Ising triangular-lattice fragment of five spins with a uniform cavity mode

With Pauli matrices X, Y, Z, and no cut-off on the quanta, whose energy is the unit,
H = h + a†a + gV(a + a†), g = 0.3,
h = 0.5(X₁ + X₂ + X₃ + X₄ + X₅) − 0.25(Z₁Z₂ + Z₂Z₃ + Z₃Z₄ + Z₃Z₅ + Z₄Z₅),
V = Z₁ + Z₂ + Z₃ + Z₄ + Z₅.
Enclose the lowest energy E.

Bounds are rounded outwards (lower ones down, upper ones up). Gaps come from the printed numbers.

h has the lowest level −2.682. With |A|² = A†A, dropping |a + gV|² leaves h − 0.09V² ≥ −4.065, where
V² = 5 + 2(Z₁Z₂ + Z₁Z₃ + Z₁Z₄ + Z₁Z₅ + Z₂Z₃ + Z₂Z₄ + Z₂Z₅ + Z₃Z₄ + Z₃Z₅ + Z₄Z₅).
The bound ignores the commutators
C = [h, V] = −i(Y₁ + Y₂ + Y₃ + Y₄ + Y₅),
D = [V, C] = −2(X₁ + X₂ + X₃ + X₄ + X₅),
C†C = 5 + 2(Y₁Y₂ + Y₁Y₃ + Y₁Y₄ + Y₁Y₅ + Y₂Y₃ + Y₂Y₄ + Y₂Y₅ + Y₃Y₄ + Y₃Y₅ + Y₄Y₅).

Eigenstates have ⟨[H, Va]⟩ = ⟨(C − V)a − gV²⟩ = 0. Adding cg times this and its adjoint turns the square into |a + g(1 − c)V − gcC|², and leaves h − g²[(1 + c²)V² − c(1 − c)D + c²C†C]. Its lowest level, a lower bound on E for any c, is at least −4.054 at c = 0.03, −4.050 at 0.05, −4.048 at 0.1, −4.060 at 0.15 and −4.085 at 0.2 (near the best of eleven values tried, 20 ms in all). For c = 0.1 the operator is
h − 0.0909V² + 0.0081D − 0.0009C†C = −0.459 + 0.4838(X₁ + X₂ + X₃ + X₄ + X₅) − 0.0018(Y₁Y₂ + Y₁Y₃ + Y₁Y₄ + Y₁Y₅ + Y₂Y₃ + Y₂Y₄ + Y₂Y₅ + Y₃Y₄ + Y₃Y₅ + Y₄Y₅) − 0.4318(Z₁Z₂ + Z₂Z₃ + Z₃Z₄ + Z₃Z₅ + Z₄Z₅) − 0.1818(Z₁Z₃ + Z₁Z₄ + Z₁Z₅ + Z₂Z₄ + Z₂Z₅).

The adiabatic bound works with the coordinate q = (a + a†)/2 instead. The zero-point energy of an oscillator of frequency κ gives a†a ≥ (1 − κ²)q² − (1 − κ)/2, and what is left can be minimized at each q. The lowest level of h + 0.6qV is concave in q, so it lies above its chords, and its slope is at most 3 in size. At q = 0, ±0.25, …, ±1.75 it is at least −2.682, −2.983, −3.531, −4.154, −4.814, −5.496, −6.193, −6.901. With κ = 0.1 the worst piece is −2.011 − 2.788q + 0.99q² − 0.45, at q ≈ 1.408, so E ≥ −4.424. A finer and wider grid gives −4.423 at κ = 0.1, and a coherent state at q = 1.375 gives E ≤ −3.952.

Ritz gives −3.203 with 1 quantum, −3.547 with 2, −3.874 with 4 and −3.9742 with 8. From below, E ≥ x if every 32×32 pivot Fₙ = h + n − x − (n + 1)g²VFₙ₊₁⁻¹V is positive, where a completed square shows Fₙ ≥ n/2 for large n. With that and Ritz at 23 quanta, E is in [−3.9755282, −3.9755281] (80 ms). Relative to the shift from h's level (≈ 1.29) the gaps are 6.9% (square), 5.6% (commutator) and 35% (adiabatic).

uncertified means | h | V² | D | C†C
lowest level at c = 0 | −2.21 | 20.57 | 4.87 | 2.90
at c = 0.1 | −2.18 | 20.97 | 4.63 | 3.07
Ritz state, with ⟨a†a⟩ ≈ 1.9 | −2.04 | 21.89 | 3.87 | 4.71

As g varies, with the lower bounds on the left:
g | square | commutator (c) | adiabatic (κ) | E | coherent state
0.075 | −2.735 | −2.730 (0.2) | −2.783 (0.82) | [−2.718, −2.717] | −2.681
0.15 | −2.920 | −2.903 (0.2) | −3.072 (0.5) | [−2.855, −2.854] | −2.733
0.225 | −3.325 | −3.303 (0.15) | −3.592 (0.25) | [−3.219, −3.218] | −3.154
0.3 | −4.065 | −4.048 (0.1) | −4.423 (0.1) | [−3.976, −3.975] | −3.952
0.45 | −6.616 | −6.606 (0.03) | −7.049 (0.05) | [−6.569, −6.568] | −6.560
0.6 | −10.437 | −10.431 (0.02) | −10.900 (0.05) | [−10.406, −10.405] | −10.402